Effective mass along ∇x from the ground state's density, in a hexagonal lattice with plane group p3m1

In the infinite continuum, H = −∇² + (∇²√ρ)/√ρ has ground state √ρ, where

ρ = 1 − 0.25 C₁ + 0.08 C₂
C₁ = sin x − sin y − sin(x − y)
C₂ = cos(3x − 2y) + cos(3x − y) + cos(2x − 3y) + cos(2x + y) + cos(x − 3y) + cos(x + 2y)

The coordinates are the phases of the reciprocal basis vectors, in which ∇² = ∂x² + ∂x∂y + ∂y². For small k along ∇x the lowest band is φ|k|². Bound φ = m/m*, which is also a mean-field condensate's superfluid fraction at this density.

Bounds are rounded outwards (lower ones down, upper ones up). Percentages come from the printed numbers.

For periodic u, the state √ρ exp(iκ(x + u)) has energy κ²J, where J = ⟨ρ|∇(x + u)|²⟩ is a mean over the cell. The best u is exact to order κ², so φ = min J. Subdividing the cell proves 0.11 ≤ ρ ≤ 1.69, so φ ≥ 0.11. By Cauchy–Schwarz, any conserved current also gives a lower bound. A uniform one gives φ ≥ 1/⟨1/ρ⟩ ≥ 0.83. At fixed x, ρ averages to 1 − 0.25 sin x, so the best u(x) gives the harmonic mean of that, φ ≤ 0.969.

Any u has a residual r = ∇·ρ∇(x + u), and correcting it would lower J by exactly ⟨r (−∇·ρ∇)⁻¹ r⟩. Replacing ρ there by its extremes puts the minimum between J − R/0.11 and J − R/1.69, where R = ⟨r (−∇²)⁻¹ r⟩. These 35 waves are needed, with −∇²f = tf:

wave | t | mean square
f₁ = cos x | 1 | 1/2
f₂ = cos y + cos(x − y) | 1 | 1
f₃ = sin(3x − y) + sin(2x + y) | 7 | 1
f₄ = sin(3x − 2y) + sin(x + 2y) | 7 | 1
f₅ = sin(2x − 3y) − sin(x − 3y) | 7 | 1
f₆ = sin x | 1 | 1/2
f₇ = sin y + sin(x − y) | 1 | 1
f₈ = cos(2x − y) + cos(x + y) | 3 | 1
f₉ = sin(2x − y) + sin(x + y) | 3 | 1
f₁₀ = cos(x − 2y) | 3 | 1/2
f₁₁ = cos 2x | 4 | 1/2
f₁₂ = sin 2x | 4 | 1/2
f₁₃ = cos 2y + cos(2x − 2y) | 4 | 1
f₁₄ = sin 2y + sin(2x − 2y) | 4 | 1
f₁₅ = cos(3x − y) + cos(2x + y) | 7 | 1
f₁₆ = cos(3x − 2y) + cos(x + 2y) | 7 | 1
f₁₇ = cos(2x − 3y) + cos(x − 3y) | 7 | 1
f₁₈ = cos 3x | 9 | 1/2
f₁₉ = cos 3y + cos(3x − 3y) | 9 | 1
f₂₀ = cos(4x − 2y) + cos(2x + 2y) | 12 | 1
f₂₁ = sin(4x − 2y) + sin(2x + 2y) | 12 | 1
f₂₂ = cos(2x − 4y) | 12 | 1/2
f₂₃ = cos(4x − y) + cos(3x + y) | 13 | 1
f₂₄ = cos(4x − 3y) + cos(x + 3y) | 13 | 1
f₂₅ = cos(3x − 4y) + cos(x − 4y) | 13 | 1
f₂₆ = sin 4x | 16 | 1/2
f₂₇ = sin 4y + sin(4x − 4y) | 16 | 1
f₂₈ = sin(5x − y) + sin(4x + y) | 21 | 1
f₂₉ = sin(5x − 4y) + sin(x + 4y) | 21 | 1
f₃₀ = sin(4x − 5y) − sin(x − 5y) | 21 | 1
f₃₁ = sin 5x | 25 | 1/2
f₃₂ = sin 5y + sin(5x − 5y) | 25 | 1
f₃₃ = sin(6x − 3y) + sin(3x + 3y) | 27 | 1
f₃₄ = sin(6x − 2y) + sin(4x + 2y) | 28 | 1
f₃₅ = sin(6x − 4y) + sin(2x + 4y) | 28 | 1

∇x·∇C₁ = f₁ − 0.5 f₂ and ∇x·∇C₂ = −2.5 f₃ − 2 f₄ − 0.5 f₅. So u = 0 has r = −0.25 f₁ + 0.125 f₂ − 0.2 f₃ − 0.16 f₄ − 0.04 f₅ and R = 0.25²×(1/2)/1 + 0.125²×1/1 + 0.2²×1/7 + 0.16²×1/7 + 0.04²×1/7 ≈ 0.05648, giving 0.486 ≤ φ ≤ 0.967, which gains nothing from below. Next vary u in f₁, f₂, f₃ and f₄.

−∇·(C₁∇f₁) = (1/4) f₇ − (3/4) f₉ + f₁₂
−∇·(C₂∇f₁) = −(3/4) f₈ − (1/2) f₁₃ + (1/4) f₁₇ + (3/4) f₁₉ + (3/2) f₂₀ + (7/4) f₂₃
−∇·(C₁∇f₂) = −(1/2) f₆ + (1/4) f₇ + (3/4) f₉ − f₁₄
−∇·(C₂∇f₂) = −(3/4) f₈ − (3/2) f₁₀ − f₁₁ − (1/2) f₁₃ + (1/4) f₁₅ + (1/4) f₁₆ + (3/2) f₁₈ + (3/4) f₁₉ + (3/2) f₂₀ + 3 f₂₂ + (7/4) f₂₄ + (7/4) f₂₅
−∇·(C₁∇f₃) = (9/4) f₈ − 5 f₁₁ − (13/4) f₁₆ + (15/2) f₁₈ + (9/2) f₂₀ − (19/4) f₂₃
−∇·(C₂∇f₃) = (7/4) f₄ + (7/4) f₅ + (1/4) f₇ + 3 f₂₁ + 4 f₂₇ + (21/4) f₂₈ + (21/4) f₂₉ + (25/2) f₃₁ + (27/4) f₃₃ + 7 f₃₄
−∇·(C₁∇f₄) = −(9/4) f₈ + (5/2) f₁₃ + (13/4) f₁₅ − (15/4) f₁₉ − (9/2) f₂₀ + (19/4) f₂₄
−∇·(C₂∇f₄) = (7/4) f₃ − (7/4) f₅ − (1/4) f₇ + (3/4) f₉ + 8 f₂₆ + (21/4) f₂₈ + (21/4) f₃₀ + (25/4) f₃₂ + (27/4) f₃₃ + 7 f₃₅

With coefficients c₁, c₂, c₃ and c₄, J = 1 + 0.25 c₁ − 0.25 c₂ + 0.4 c₃ + 0.32 c₄ + 0.5 c₁² + c₂² + 7 c₃² + 0.28 c₃c₄ + 7 c₄². Near its minimum, u = −0.25 f₁ + 0.12 f₂ − 0.03 f₃ − 0.02 f₄ has J ≈ 0.9440 and
r = 0.005 f₂ + 0.0128 f₃ − 0.0158 f₄ − 0.0386 f₅ − 0.015 f₆ − 0.007925 f₇ − 0.013425 f₈ + 0.070575 f₉ + 0.0144 f₁₀ + 0.0471 f₁₁ − 0.0625 f₁₂ − 0.0177 f₁₃ − 0.03 f₁₄ − 0.01865 f₁₅ + 0.021975 f₁₆ + 0.005 f₁₇ − 0.07065 f₁₈ + 0.02655 f₁₉ + 0.00435 f₂₀ + 0.0072 f₂₁ − 0.0288 f₂₂ + 0.070625 f₂₃ − 0.04055 f₂₄ − 0.0168 f₂₅ + 0.0128 f₂₆ + 0.0096 f₂₇ + 0.021 f₂₈ + 0.0126 f₂₉ + 0.0084 f₃₀ + 0.03 f₃₁ + 0.01 f₃₂ + 0.027 f₃₃ + 0.0168 f₃₄ + 0.0112 f₃₅.
Then R ≈ 0.00445 (its largest parts being 37% from f₉, 11% from f₁₂ and 8.6% from f₂₃), so 0.903 ≤ φ ≤ 0.942. The best u has the symmetry of ∇x·∇ρ, and all such waves up to a cutoff give:

symmetrized waves in u | J ≤ | φ ≥ | φ ≤ | width/(1 − φ) | time
17 with t ≤ 7 | 0.940 | 0.926 | 0.939 | 21% | 0.9 ms
40 with t ≤ 19 | 0.9375 | 0.9341 | 0.9373 | 5.1% | 1 ms
90 with t ≤ 48 | 0.93686 | 0.93663 | 0.93685 | 0.35% | 2 ms
202 with t ≤ 108 | 0.9368044 | 0.9367960 | 0.9368039 | 0.013% | 4 ms
398 with t ≤ 211 | 0.93680225 | 0.93680205 | 0.93680224 | 0.00030% | 9 ms

So 1.06746115 ≤ m*/m ≤ 1.06746138. Second order in ρ − 1 gives 1 − 0.05648, which is provably too high, by about 11% of 1 − φ.

Changing the modulation gives:

ρ | second order | certified φ
1 − 0.125 C₁ + 0.04 C₂ | 0.9859 | [0.9856, 0.9857]
1 + 0.08 C₂ | 0.9904 | [0.9904, 0.9905]
1 − 0.25 C₁ | 0.9531 | [0.9500, 0.9501]